The Neumann gap of a polyomino of 18 squares

· · A · ·
B C D · E
F G H I J
K L M N O
P Q R · ·

With ∂ψ/∂n = 0 on the boundary of these 18 unit squares, the continuum −∇² has λ₁ = 0. Bound λ₂. Does the Payne–Weinberger bound for convex regions survive?

Bounds are rounded outwards (lower ones down, upper ones up). Widths come from the printed bounds.

Let m be the mean of ψ on a square. Over adjacent pairs, Σ(m − m′)² ≤ ∫|∇ψ|², and the variance within the squares is at most ∫|∇ψ|²/π². Adding the variances between and within them gives 1/λ₂ ≤ 1/a + 1/π², where a is the gap of the squares' graph Laplacian.

Dropping BF, CG, KL, LM, MN, NO, PQ and QR leaves a tree. Join every pair of squares by its path. By Cauchy–Schwarz, 18/a is at most the largest total length of the paths through one link.

link | smaller side | sizes | each side's summed distances to it | total length
GH | FGKLPQ | 6, 12 | 9, 22 | 6×12 + 12×9 + 6×22 = 312
HI | EIJNO | 5, 13 | 6, 26 | 5×13 + 13×6 + 5×26 = 273
DH | ABCD | 4, 14 | 4, 29 | 4×14 + 14×4 + 4×29 = 228
FG | FKP | 3, 15 | 3, 37 | 3×15 + 15×3 + 3×37 = 201
IJ | EJO | 3, 15 | 2, 40 | 3×15 + 15×2 + 3×40 = 195
FK | KP | 2, 16 | 1, 52 | 2×16 + 16×1 + 2×52 = 152
CD | BC | 2, 16 | 1, 44 | 2×16 + 16×1 + 2×44 = 136
GL | LQ | 2, 16 | 1, 40 | 2×16 + 16×1 + 2×40 = 128
HM | MR | 2, 16 | 1, 34 | 2×16 + 16×1 + 2×34 = 116
KP | P | 1, 17 | 0, 68 | 17 + 68 = 85
BC | B | 1, 17 | 0, 60 | 17 + 60 = 77
EJ | E | 1, 17 | 0, 56 | 17 + 56 = 73
JO | O | 1, 17 | 0, 56 | 17 + 56 = 73
LQ | Q | 1, 17 | 0, 56 | 17 + 56 = 73
MR | R | 1, 17 | 0, 50 | 17 + 50 = 67
AD | A | 1, 17 | 0, 46 | 17 + 46 = 63
IN | N | 1, 17 | 0, 44 | 17 + 44 = 61

So a ≥ 3/52 and λ₂ ≥ 0.0573. The full Laplacian has the diagonal (1, 2, 3, 3, 1, 3, 4, 4, 3, 3, 3, 4, 4, 3, 2, 2, 3, 2). With 0.254 taken off it, the pivots are 0.746, 1.75, 2.17, 0.945, 0.746, 1.95, 2.07, 1.27, 1.96, 0.896, 1.31, −0.946, 14.9, 2.94, 0.582, 0.997, 0.574, 0.112. Only L's is negative, so a > 0.254 and λ₂ ≥ 0.247. From above, try a bilinear ψ with these corner values:

 ·  · −6 −6  ·  ·
−9 −8 −5 −5 21 20
−9 −8 −4  2 16 19
−9 −7 −3  5 12 16
−8 −7 −3  2 12 15
−8 −7 −4 −2  ·  ·

Summed from A to R, ∫|∇ψ|² = (6 + 6 + 76 + 186 + 76 + 16 + 102 + 322 + 712 + 148 + 16 + 96 + 276 + 456 + 76 + 6 + 76 + 120)/6 = 462, ∫ψ² = (1092 + 2604 + 1444 + 408 + 13030 + 2458 + 1140 + 160 + 3100 + 9004 + 2170 + 948 + 138 + 2388 + 6844 + 2028 + 1030 + 168)/36 = 8359/6 and ∫ψ = 1. Without its mean, ψ gives λ₂ ≤ 0.332. On triangles of diameter h, Crouzeix–Raviart elements with Liu's correction, and conforming linear ones, give these lower and upper bounds:

h | edges | lower | upper | width/upper | time
1 | 119 | 0.274 | 0.333 | 18% | 7 ms
1/2 | 454 | 0.290 | 0.313 | 7.3% | 10 ms
1/4 | 1772 | 0.2964 | 0.3051 | 2.9% | 40 ms
1/8 | 7000 | 0.2989 | 0.3024 | 1.2% | 0.3 s (also bounding λ₃ to λ₆)

The farthest corners are 5 apart across and 4 in height. For a convex region, Payne and Weinberger would give λ₂ ≥ π²/41 ≥ 0.240. Here it happens to hold, since λ₂ ≥ 0.2989.